Error bounds on the inverse-distance sum at C in H₂BCH₂⁻

H₂BCH₂⁻ has the twofold axis z pointing from B to C, and its two ends twisted by τ from the planar (yz) form. It has B–H = 1.24 Å, B–C = 1.46 Å, C–H′ = 1.11 Å, ∠HBC = 122°, ∠H′CB = 124° and τ = 0°. Ĥ is the Coulomb Hamiltonian of 8 electrons (8 more are frozen) in 9 orbitals: 1b₂² 5a₁² 2b₂² 1b₁² of Hartree–Fock (RHF) in aug-cc-pVDZ, and the lowest 5 of the 6 virtual combinations closest to the STO-3G space. Its rounded integrals define a finite-basis problem, not the continuum one. Energies are in mEh, with totals counted from E(RHF) = −64.841 Eh. The Fock levels are 1b₂ −330, 5a₁ −257 (36% on C), 2b₂ −211 (53% on H), 1b₁ −70 (67% on C), 2b₁ 557 (68% on B), 3b₂ 785 (29% on H′), 6a₁ 849, 7a₁ 864 (35% on B) and 4b₂ 1061 (35% on B). Percentages are uncertified weights of orbitals on sets of like atoms and, below, of vectors in excitations i → a of the RHF determinant (only the largest are listed).

ψ is the lowest of 1408 ¹A₁ states (in C₂v), and A is the inverse-distance sum at C, Σ1/r over the active electrons, with r measured from the C nucleus (in a₀⁻¹). Operators are projected on these states. Enclose ⟨A⟩ in ψ from the means E, a and standard deviations σ, Δ of Ĥ, A in trial states φ: the normalized Møller–Plesset wavefunctions through a given order. A sharp floor under the second level may be used. Bounds are rounded outwards. Widths are taken from the printed bounds; other table entries, intermediate steps and diagnostics use unrounded values.

As an exception, ratios quoted in the text come from the printed numbers. Bounds on sin θ and the margin after ± are rounded up, and the worst-case cos θ down.

The one-electron matrix of A has the rounded eigenvalues 0.212, 0.248, 0.321, 0.346, 0.417, 0.546, 0.743, 0.751, 0.999. Filling the unrounded ones from either end with 4 pairs gives A₋ = 2.25 ≤ A ≤ A₊ = 6.08. Shell by shell, RHF gives 2×0.5523 (1b₂) + 2×0.5293 (5a₁) + 2×0.3048 (2b₂) + 2×0.5371 (1b₁) ≈ 3.847. The determinant's Δ² = 2×0.215² (1b₁ → 2b₁) + 2×0.189² (1b₂ → 4b₂) + 2×0.172² (1b₂ → 3b₂) + 2×0.118² (2b₂ → 4b₂) + 2×0.0915² (5a₁ → 7a₁) + … ≈ 0.519², and its σ² = 247² is 15% 1b₁² → 2b₁², 10% 1b₂ 2b₂ → 3b₂ 4b₂ and 7.3% 1b₂ 1b₁ → 2b₁ 4b₂. The second ¹A₁ level (91% 1b₁ → 2b₁), rounded down, is β = 366. A verified Cholesky factorization of Ĥ − β plus a rank-one term proves that only ψ lies below it (this step needs the whole matrix, and is not timed below).

Write ψ = φ cos θ + χ sin θ, with χ ⊥ φ. Any admixture of levels above β adds to the spread of φ's energy, so (Temple, Eckart) tan θ ≤ σ/(β − E), which for order 1 is 78.13/(366 + 38.1): at worst, sin θ = 0.1899 and cos θ = 0.9818. If B ⪰ 0 has mean b in φ, Cauchy–Schwarz gives ⟨B⟩ ≥ ⟨ψ|B|φ⟩²/b ≥ (b cos θ − Δ sin θ)²/b for a positive bracket (Weinhold). Here a = 3.849 and Δ = 0.4756. For B = A − 2.25 the bracket is 1.599×0.9818 − 0.4756×0.1899 = 1.480, so ⟨A⟩ ≥ 2.25 + 1.480²/1.599 ≈ 3.61. For B = 6.08 − A the bracket is 2.231×0.9818 − 0.4756×0.1899 = 2.100, so ⟨A⟩ ≤ 6.08 − 2.100²/2.231 ≈ 4.11. Without Δ, the bound a ± (A₊ − A₋) sin θ = 3.849 ± 0.727 is 2.9 times as wide.

The same steps for each trial state, with the milliseconds taken to find it, give:
φ | dimension | ms | E | σ | a | Δ | sin θ ≤ | lower | upper
RHF | 1 | <0.1 | 0.0 | 247 | 3.847 | 0.519 | 0.560 | 2.91 | 5.00
order 1 | 73 | 2 | −38.1 | 78.1 | 3.849 | 0.476 | 0.190 | 3.61 | 4.11
order 2 | 737 | 3 | −42.1 | 30.7 | 3.843 | 0.465 | 0.0751 | 3.76 | 3.93
order 3 | 1357 | 5 | −42.7 | 13.2 | 3.839 | 0.462 | 0.0324 | 3.807 | 3.872
order 4 | 1408 | 6 | −42.9 | 5.90 | 3.837 | 0.461 | 0.0145 | 3.823 | 3.851
order 6 | 1408 | 9 | −42.9 | 1.21 | 3.8359 | 0.460 | 0.00297 | 3.8331 | 3.8387
order 8 | 1408 | 12 | −42.9 | 0.244 | 3.8357 | 0.460 | 0.000598 | 3.8351 | 3.8363

The RHF value, 3.84704, is first excluded by order 6, and order 8 proves that correlation in this space lowers ⟨A⟩ by 0.0107 to 0.0120 a₀⁻¹. The width at order 8 is 11% of 0.0114, the distance from RHF's 3.8470 to the uncertified true 3.8356.

Diagonalization (uncertified) gives E₀ = −42.89 and ⟨A⟩ = 3.83564, and locates the slack. For some of the trial states, the table compares the bound on sin θ that an exact E₀ would allow with the true value, and then shows what the error χ is made of and how much it changes ⟨A⟩:
φ | E − E₀ | Eckart's √((E − E₀)/(β − E₀)) | true sin θ | χ | unsigned cosine of χ and (A − a)φ | linear term, sin 2θ ⟨χ, Aφ⟩ | ⟨A⟩ − a
order 1 | 4.7 | 0.11 | 0.069 | 72% doubles | 0.21 | −0.014 | −0.013
order 2 | 0.75 | 0.043 | 0.030 | 56% doubles | 0.27 | −0.0074 | −0.0072
order 3 | 0.14 | 0.019 | 0.013 | 46% doubles | 0.30 | −0.0036 | −0.0035
order 4 | 0.027 | 0.0082 | 0.0058 | 42% doubles | 0.30 | −0.0016 | −0.0016
order 6 | 0.0011 | 0.0017 | 0.0011 | 37% doubles | 0.27 | −0.00027 | −0.00027

At order 2, the bound on sin θ is 2.5 times the truth: it allows for an error only 409 above E₀, while the root-mean-square excitation is 1040. For order 2, (A − a)φ is 97% singles and χ mainly doubles, and taking the two as parallel overstates the linear term 3.7-fold.

With order 8's sin θ ≤ 0.000598, the same quantity at some other places (* averaged over equivalent places) is bounded too:
place | range | RHF | a | Δ | lower | upper
B | [2.3, 5.5] | 3.2622 | 3.28138 | 0.372 | 3.28093 | 3.28183
H* | [1.59, 4.43] | 2.8131 | 2.82059 | 0.277 | 2.82025 | 2.82093
H′* | [1.62, 4.68] | 2.9731 | 2.96818 | 0.272 | 2.96785 | 2.96851

This proves the order H < H′ < B < C.